Electrons at fillings 2/9, 4/11 and 2/3 of graphene's N = 1 Landau level, near a weaker dielectric

Spin-polarized electrons on the infinite plane are confined to graphene's N = 1 Landau level, with ν particles per flux quantum. Lengths are in magnetic lengths ℓ, and energies in e²/ℓ. A half-space with 0.25 times the host's permittivity begins at distance 0.8, which gives each unit charge an image 0.6. The pair potential is v(r) = 1/r + 0.6/√(r² + 2.56), with transform v̂(k) = 2π(1 + 0.6 exp(−1.6k))/k. The level's form factor is F = 1 − (1/4)x, with x = k². We bound ε, the least interaction energy per particle less the uniform mean field, in this projected model.

Bounds are rounded outwards: lower ones and their terms down, and upper ones (the trial states' energies) up. Gaps and percentages come from the printed numbers.

The guiding centres Rⱼ have a structure factor s = ⟨|Σⱼ exp(ik·Rⱼ)|²⟩/N ≥ 0, averaged over angles and without the mean density's peak. Write x = k² and [f] = ∫s f exp(−x/2) dx. A particle has on average aₘ = 2ν − 2(−1)ᵐ + [Lₘ] ≥ 0 partners of relative angular momentum m, with Laguerre's Lₘ(x). The statistics make aₘ = 0 for even m. Pairs of holes can't be negative in number either, so aₘ ≥ 8 − 4/ν for odd m. With U = (1 − (1/4)x)² v̂/(4π), ε = ε₀ + [U]/2, where ε₀ = −½∫U exp(−x/2) dx = −0.55921, rounded down. Since s ≥ 0, any W ≤ U has [W] ≤ [U]. A certificate is a W whose moment the constraints bound from below. Interval arithmetic proves each inequality for all x > 0.

Those are the pair constraints. For three-fermion operators O, ⟨O†O + OO†⟩ ≥ 0 gives matrix conditions on the same unknowns. T2 is for a pair with odd m and a hole with angular momentum j about it, up to some m + j. Its diagonal is aₘ/4 + [ψ] ≥ 1, where ψ = 2(i!/(i + l)!) xˡ Lᵢ⁽ˡ⁾(x)² exp(−x/2), i = min(m, j) and l = |m − j|. T1 is for three particles, up to some total angular momentum, and starts with 3a₁ + a₃ ≥ 16 − 16/(3ν).

ν = 2/9.
W = 0.301L₀ + 0.142L₁ + 0.061L₂ + 0.014L₃ = 0.518 − 0.306x + 0.103x²/2 − 0.014x³/6 ≤ U

x | 0.5 | 1 | 1.9 | 4 | 7.7 | 10 | 15
U | 0.6462 | 0.3153 | 0.1066 | 0 | 0.1553 | 0.3571 | 0.9775
W | 0.3776 | 0.2612 | 0.1065 | −0.0313 | 0.1500 | 0.2747 | −0.3595

So [W] = 0.412 − 1.036ν + 0.142a₁ + 0.014a₃, and ε ≥ −0.55921 + 0.09088 = −0.46833.

ν = 4/11. Use T2 for m = 1 and j = 2, with ψ = x(2 − x)² exp(−x/2). The optimum with pair constraints alone violates it, with a₁/4 + [ψ] = 0.971.
W = 0.2375L₀ + 0.1076L₁ + 0.0385L₂ + 0.0039L₃ + 0.0164ψ = 0.3875 − 0.1963x + 0.0502x²/2 − 0.0039x³/6 + 0.0164ψ ≤ U

x | 0.5 | 1 | 2.6 | 4 | 6.9 | 10.4 | 15
U | 0.6462 | 0.3153 | 0.0397 | 0 | 0.1009 | 0.3983 | 0.9775
W | 0.3099 | 0.2256 | 0.0396 | −0.0022 | 0.1008 | 0.3960 | 0.9197

So [W] ≥ 0.0687 + 0.0918a₁ + 0.0164(a₁/4 + [ψ] − 1) + 0.0039(3a₁ + a₃ − 4/3), and ε ≥ −0.5593 + 0.0343 = −0.5250.

ν = 2/3. Use T2 for m = 1 and j = 2, with ψ = x(2 − x)² exp(−x/2). The optimum with pair constraints alone violates it, with a₁/4 + [ψ] = 0.925.
W = 0.2446L₀ + 0.112775L₁ + 0.0386L₂ + 0.0036L₃ + 0.0203ψ = 0.399575 − 0.200775x + 0.0494x²/2 − 0.0036x³/6 + 0.0203ψ ≤ U

x | 0.5 | 1 | 2.4 | 4 | 6 | 13
U | 0.6462 | 0.3153 | 0.0542 | 0 | 0.0516 | 0.7034
W | 0.3231 | 0.2352 | 0.0540 | −0.0028 | 0.0516 | 0.6936

So [W] ≥ 0.04378 + 0.099(a₁ − 2) + 0.0007(a₃ − 2) + 0.0203(a₁/4 + [ψ] − 1) + 0.0029(3a₁ + a₃ − 8), and ε ≥ −0.55921 + 0.02189 = −0.53732.

Upper bounds come from Hartree–Fock states. Uniform occupation gives νε₀, and each density wave adds its direct energy less its exchange.

State | ν = 2/9 | ν = 4/11 | ν = 2/3
uniform occupation | −0.1242 | −0.203 | −0.3728
stripes | −0.3743 (period 4.9) | −0.432 (period 4.3) | −0.4907 (period 4.4)
triangular Wigner crystal | −0.4303 | −0.467 | −0.5112 (of holes)
triangular crystal of 2-particle bubbles | −0.3289 | −0.428 | −0.4862 (of holes)
triangular crystal of 3-particle bubbles | – | −0.377 | −0.4560 (of holes)

Optimized lower bounds follow, first from the pair constraints up to a given m, and last with one group of them left out.

Constraints | ν = 2/9 | ν = 4/11 | ν = 2/3 | Time
s ≥ 0 alone | −0.5593 | −0.560 | −0.5593 | –
m ≤ 1 | −0.5269 | −0.551 | −0.5530 | 0.04 s
m ≤ 3 | −0.4678 | −0.530 | −0.5388 | 0.05 s
m ≤ 5 | −0.4600 | −0.528 | −0.5388 | 0.05 s
m ≤ 7 | −0.4594 | −0.528 | −0.5388 | 0.08 s
m ≤ 11 | −0.4591 | −0.526 | −0.5380 | 0.1 s
m ≤ 15 | −0.4588 | −0.526 | −0.5376 | 0.1 s
m ≤ 19 | −0.4586 | −0.526 | −0.5376 | 0.1 s
pairs and T1 to 15 | −0.4586 | −0.524 | −0.5376 | 0.2 s
pairs and T2 to 4 | −0.4586 | −0.525 | −0.5366 | 0.2 s
pairs and T2 to 10 | −0.4576 | −0.516 | −0.5324 | 0.4 s
pairs and T1 to 15 and T2 to 16 | −0.4545 | −0.514 | −0.5311 | 1.0 s
m ≤ 19 without the statistics' zeros | −0.4589 | −0.529 | −0.5385 | –
m ≤ 19 without aₘ ≥ 0 | −0.5522 | −0.554 | −0.5376 | –
m ≤ 19 without hole pairs | – | – | −0.5562 | –

With gaps relative to the best trial state's gain over uniform occupation:
At ν = 2/9, −0.4545 ≤ ε ≤ −0.4303 (7.9%); T1 and T2 close 14% of the gap that pairs leave.
At ν = 4/11, −0.514 ≤ ε ≤ −0.467 (18%); T1 and T2 close 20% of the gap that pairs leave.
At ν = 2/3, −0.5311 ≤ ε ≤ −0.5112 (14%); T1 and T2 close 25% of the gap that pairs leave.

The first amplitudes at the relaxations' optima are uncertified, and 0 means under 0.0005.

m | 1 | 3 | 5 | 7
pseudopotential Vₘ | 0.689 | 0.444 | 0.349 | 0.297
ν = 2/9: aₘ with pair constraints | 0 | 0 | 0 | 3.39
with T1 and T2 | 0 | 0 | 1.17 | 0.86
in the best trial state | 0.03 | 0.31 | 1.03 | 1.64
ν = 4/11: aₘ with pair constraints | 0 | 1.10 | 4.73 | 0.67
with T1 and T2 | 0 | 2.15 | 2.18 | 1.09
in the best trial state | 0.41 | 1.70 | 2.13 | 1.38
ν = 2/3: aₘ with pair constraints | 2.00 | 2.19 | 4.48 | 2.45
with T1 and T2 | 2.00 | 2.75 | 3.16 | 2.61
in the best trial state | 2.14 | 2.70 | 3.04 | 2.76